The best order of 6 unequal parallel dipoles in a quartic well

6 classical particles move on the x axis: 3 of kind A (moment q = 1, trap energy 0.25x⁴), 1 of kind B (moment q = 3, trap energy 0.75x⁴), 1 of kind C (moment q = 4, trap energy x⁴) and 1 of kind D (moment q = 9, trap energy 2.25x⁴). A pair at distance r adds qq′/r³. Find the order in the ground state, and enclose its energy E₀.

Bounds, including the cost of other orders, are rounded outwards (lower ones down, upper ones up), and the closest rival's energy down and its slack up. Percentages come from the printed bounds.

In a fixed order each pair energy is convex in x′ − x, so it lies above its tangent at trial positions, a constant force 3qq′/r⁴. The particles then decouple. With G the net force on one from the others, minimizing qx⁴/4 − Gx gives E ≥ E_trial − Σ [qx⁴/4 − Gx + ¾(G⁴/q)^(1/3)] for that whole order. Take AADBCA at −2.6, −1.92, −0.86, 0.46, 1.54, 2.49. For each later particle, a row gives the distance, the pair energy and the force on that particle.
A₁ | 0.68, 3.18, 14.031 | 1.74, 1.708, 2.946 | 3.06, 0.105, 0.103 | 4.14, 0.056, 0.041 | 5.09, 0.008, 0.004
A₂ | 1.06, 7.557, 21.387 | 2.38, 0.223, 0.281 | 3.46, 0.097, 0.084 | 4.41, 0.012, 0.008
D₃ | 1.32, 11.739, 26.68 | 2.4, 2.604, 3.255 | 3.35, 0.239, 0.214
B₄ | 1.08, 9.526, 26.461 | 2.03, 0.359, 0.53
C₅ | 0.95, 4.665, 14.733
particle | G | qx³ | slack
A₁ | −17.125 | −17.576 | 0.0050
A₂ | −7.729 | −7.078 | 0.019
D₃ | −5.816 | −5.725 | 0.00021
B₄ | 0.073 | 0.292 | 0.016
C₅ | 15.108 | 14.609 | 0.0043
A₆ | 15.489 | 15.438 | 6.9×10⁻⁵
The rows' pair energies sum to 5.057 + 7.889 + 14.582 + 9.885 + 4.665, and the trap adds 31.321. The minimum for AADBCA is therefore in [73.354, 73.399].

trial for AADBCA | lower | upper | gap/E₀
equal spacing 1 from −2.6, matched to the equilibrium | −56 | 86 | 193%
equilibrium rounded to 0.1 | 31 | 75 | 60%
equilibrium rounded to 0.01 | 73.354 | 73.399 | 0.061%
equilibrium rounded to 0.001 | 73.395814 | 73.395876 | 8.4×10⁻⁵%

The closest rival, AADCBA, taken at −2.593, −1.917, −0.852, 0.559, 1.643, 2.522, has the unbalanced forces −0.024, 0.04, −0.053, 0.108, −0.135, 0.064, so it can't go below its energy less its slack, 73.604 − 0.003 = 73.601. Certifying all 60 orders (up to reflection) at their equilibria, in interval arithmetic, took 0.08 s. The table has the lowest 14 and the highest two.
rank | order | spacings | E, at least
1 | AADBCA | 0.67, 1.06, 1.32, 1.08, 0.95 | 73.395870
2 | AADCBA | 0.68, 1.06, 1.41, 1.08, 0.88 | 73.604
3 | ABCADA | 0.87, 1.06, 0.86, 1.04, 1.17 | 74.021
4 | AACBDA | 0.66, 0.85, 1.07, 1.31, 1.18 | 74.253
5 | ACBADA | 0.94, 1.05, 0.79, 1.03, 1.17 | 74.372
6 | ABDACA | 0.88, 1.30, 1.06, 0.86, 0.95 | 74.46
7 | AACDBA | 0.67, 0.87, 1.41, 1.31, 0.88 | 74.80
8 | AABCDA | 0.66, 0.79, 1.07, 1.39, 1.18 | 74.97
9 | ABADCA | 0.87, 0.80, 1.04, 1.39, 0.95 | 75.18
10 | ACABDA | 0.93, 0.83, 0.78, 1.28, 1.17 | 75.27
11 | AABDCA | 0.66, 0.80, 1.31, 1.39, 0.95 | 75.36
12 | ABACDA | 0.86, 0.78, 0.83, 1.37, 1.17 | 75.58
13 | AADACB | 0.67, 1.05, 1.05, 0.86, 1.08 | 75.73
14 | AACADB | 0.66, 0.85, 0.86, 1.05, 1.32 | 76.73
59 | CBAAAD | 1.00, 0.72, 0.55, 0.56, 0.95 | 90.32
60 | CAAABD | 0.78, 0.55, 0.55, 0.72, 1.21 | 91.71
The first equilibrium's energy is at most 73.395871. So 73.395870 ≤ E₀ ≤ 73.395871, and the ground state is AADBCA. Any inequivalent order costs at least 0.20 more, about 0.27% of E₀.